The critical coupling of a sech-type well

A particle in three dimensions has H = p² − λv, with ħ = 1, v = t²(1 − t²)² and t = tanh r. Enclose the coupling λ₁ above which it has a negative level.

Bounds are rounded outwards (lower ones down, upper ones up), and β is rounded up. Gaps and percentages come from the rounded numbers as printed.

The lowest state is an s wave. Let f = rψ, which vanishes at r = 0 and is bounded at zero energy. Let G invert f ↦ −f″; here −(tⁿ)″ = n(1 − t²)((n + 1)tⁿ − (n − 1)tⁿ⁻²). Then 1/λ₁ is the top eigenvalue of the positive Birman–Schwinger operator K = Gv. The trace of K is ∫rv dr = 1/60 + (2/15) ln 2, so λ₁ ≥ 1/(1/60 + (2/15) ln 2) > 9.1670.

For f > 0 and g = Kf, −g″ = vf, so Barta's inequality and the Rayleigh quotient of g give inf f/g ≤ λ₁ ≤ ∫vfg/∫vg². Integrals use dr = dt/(1 − t²).

With f = t, vf = t³ − 2t⁵ + t⁷ and g = (1/180)h, where h = 15t + 5t³ − 6t⁵.
  (15 + 5t² − 6t⁴)(f/g − 864/77) = 900/77 − 4320t²/77 + 5184t⁴/77 = (5184/77)(t² − 5/12)² ≥ 0
  ∫vfh = 3 − 10/7 − 11/9 + 6/11 = 620/693
  ∫vh² = 45 − 75/7 − 305/9 + 95/11 + 96/13 − 12/5 = 631432/45045
So λ₁ ≥ 864/77 > 11.2207 and λ₁ ≤ 180·(620/693)/(631432/45045) < 11.4882.

By the trace, K's other eigenvalues are at most 1/60 + (2/15) ln 2 − 78929/906750 ≤ 0.023 = β. This f has ∫vf² = 1/5 − 1/7 = 2/35, and Temple's inequality for K gives λ₁ ≥ (∫vfg − β∫vf²)/(∫vg² − β∫vfg) = (31/6237 − 0.023·(2/35))/(78929/182432250 − 0.023·(31/6237)) > 11.4850.

So 11.4850 ≤ λ₁ ≤ 11.4882, a gap of 0.028% of λ₁ itself. Numerically (uncertified) λ₁ ≈ 11.48745. On the same scale the lower bounds 9.1670, 11.2207 and 11.4850 miss it by 20%, 2.3% and 0.021%, and the upper by 0.0065%.